Lowest level of a polyomino of 16 squares with attractive walls

· · A B ·
C D E F ·
G H I J K
L M N O ·
· P · · ·

In the union of these 16 unit squares, a particle has the energy ∫|∇ψ|² + ∮αψ², so that ∂ψ/∂n + αψ = 0 on the boundary. Here α = −1.5 on every wall. Bound the lowest eigenvalue λ, in the continuum. Which shared edges matter most to the lower bound?

Bounds are rounded outwards (lower ones down, upper ones up). Gaps and losses come from the printed bounds.

A constant ψ gives λ ≤ (−1.5×20)/16 = −15/8. Along a straight run of squares, the energy per unit probability is at least the lowest level of an interval with the same length and end coefficients.

direction | runs | length | α at the ends | level ≥
along x | AB | 2 | −1.5, −1.5 | −2.631
along x | CDEF, LMNO | 4 | −1.5, −1.5 | −2.272
along x | GHIJK | 5 | −1.5, −1.5 | −2.255
along x | P | 1 | −1.5, −1.5 | −3.922
along y | AEIN, BFJO, DHMP | 4 | −1.5, −1.5 | −2.272
along y | CGL | 3 | −1.5, −1.5 | −2.344
along y | K | 1 | −1.5, −1.5 | −3.922

No square's two runs are cheaper than P's, so slicing gives λ ≥ −6.194.

From above, try a piecewise bilinear ψ with these corner values:

 ·  ·  0  0  0  ·
 0  0  0  0  0  ·
 0  0  0  0  2 15
 1  0  0  0  2 15
 2  2  2  1  2  ·
 · 15 15  ·  ·  ·

Summed over A to P, ∫|∇ψ|² = (0 + 0 + 0 + 0 + 0 + 16 + 4 + 0 + 0 + 24 + 1014 + 16 + 24 + 16 + 16 + 1014)/6 = 1072/3 and ∫ψ² = (0 + 0 + 0 + 0 + 0 + 16 + 4 + 0 + 0 + 48 + 3108 + 64 + 48 + 28 + 64 + 3108)/36 = 1622/9. The integral of ψ² is 812 where α = −1.5. So λ ≤ −3873/811 ≤ −4.775.

Hersch's method gives each shared edge its own number p, and adds p∫ψ² over that edge to the energy on one side and −p∫ψ² on the other, which changes nothing in total. Each square then separates into intervals with these Robin coefficients at their ends (α at walls), and λ is at least the lowest square's level. The table gives each interval's two coefficients and its ground state, with rounded constants and coordinates measured within the square, and adds up the exact levels, each rounded down.

square | x ends: ground state | y ends: ground state | level ≥
A | (−1.5, −0.8): cosh(1.76(1−x) − 0.49) | (−0.5, −1.5): cosh(1.70y − 0.30) | −3.092 − 2.880 = −5.972
B | (0.8, −1.5): cosh(1.54x + 0.57) | (−1.3, −1.5): cosh(1.90y − 0.84) | −2.385 − 3.620 = −6.005
C | (−1.5, 1): cosh(1.53(1−x) + 0.78) | (−1.3, −1.5): cosh(1.90y − 0.84) | −2.341 − 3.620 = −5.961
D | (−1, −0.8): cosh(1.46(1−x) − 0.62) | (−1.4, −1.5): cosh(1.94y − 0.91) | −2.125 − 3.763 = −5.888
E | (0.8, −2.4): cosh(2.42x + 0.34) | (−0.1, 0.5): cos(0.555y + 0.18) | −5.853 + 0.308 = −5.545
F | (2.4, −1.5): sinh(1.46x + 0.71) | (−1.9, 1.3): cosh(1.92(1−y) + 0.83) | −2.136 − 3.671 = −5.807
G | (−1.5, 0.2): cosh(1.60(1−x) + 0.13) | (−1.8, 1.3): cosh(1.82(1−y) + 0.90) | −2.556 − 3.298 = −5.854
H | (−0.2, 0.1): cosh(0.352(1−x) + 0.29) | (−2.4, 1.4): cosh(2.41(1−y) + 0.66) | −0.125 − 5.810 = −5.935
I | (−0.1, −1.6): cosh(1.72x − 0.058) | (−1.6, 0.1): cosh(1.70(1−y) + 0.059) | −2.958 − 2.884 = −5.842
J | (1.6, −2.9): cosh(2.91x + 0.62) | (1.3, 1.9): cos(1.57y − 0.69) | −8.440 + 2.468 = −5.972
K | (2.9, −1.5): sinh(1.45x + 0.55) | (−1.5, −1.5): cosh(1.98y − 0.99) | −2.089 − 3.922 = −6.011
L | (−1.5, −1.4): cosh(1.94(1−x) − 0.91) | (−1.5, 1.8): sinh(1.49(1−y) + 1.2) | −3.763 − 2.207 = −5.970
M | (1.4, 1.7): cos(1.56x − 0.73) | (−2.9, 2.4): cosh(2.90(1−y) + 1.2) | 2.433 − 8.420 = −5.987
N | (−1.7, −0.8): cosh(1.90(1−x) − 0.45) | (−1.5, 1.6): sinh(1.49(1−y) + 1.7) | −3.604 − 2.235 = −5.839
O | (0.8, −1.5): cosh(1.54x + 0.57) | (−1.5, −1.3): cosh(1.90(1−y) − 0.84) | −2.385 − 3.620 = −6.005
P | (−1.5, −1.5): cosh(1.98x − 0.99) | (−1.5, 2.9): sinh(1.45(1−y) + 0.55) | −3.922 − 2.089 = −6.011

Hence λ ≥ −6.011, set by K and P. Subdividing tightens this. Each row below uses the optimal p on its grid for the lower bound, and Rayleigh–Ritz with piecewise biquadratic functions for the upper one. Graded parts grow as 1:3:5:… from both ends.

parts per side | numbers p | functions | lower | upper | gap/(−upper) | time
1 | 22 | 85 | −6.010 | −5.954 | 0.94% | 7 ms
2 equal | 108 | 297 | −6.008 | −5.978 | 0.50% | 20 ms
4 graded | 472 | 1105 | −5.9927 | −5.9855 | 0.12% | 60 ms
8 graded | 1968 | 4257 | −5.9887 | −5.9868 | 0.032% | 0.2 s
16 graded | 8032 | 16705 | −5.98746 | −5.98700 | 0.0077% | 0.8 s

The undivided squares give −6.010 with optimal p. Here one edge at a time is held at p = 0, a plain Neumann cut, and the others are re-optimized.

edge | size of its best p | λ ≥ | loss
J–K or M–P | 2.91 | −6.553 | 0.543
F–J | 1.96 | −6.034 | 0.024
M–N | 1.75 | −6.034 | 0.024
L–M | 1.43 | −6.030 | 0.020
J–O | 1.31 | −6.030 | 0.020
G–L | 1.85 | −6.012 | 0.002
N–O | 0.83 | −6.012 | 0.002
H–M | 2.41 | −6.011 | 0.001
E–F | 2.50 | −6.010 | <0.001
I–N | 1.62 | −6.010 | <0.001
I–J | 1.64 | −6.010 | <0.001
B–F | 1.31 | −6.010 | <0.001
C–G | 1.34 | −6.010 | <0.001
A–B | 0.83 | −6.010 | <0.001

No other edge costs more than the last row.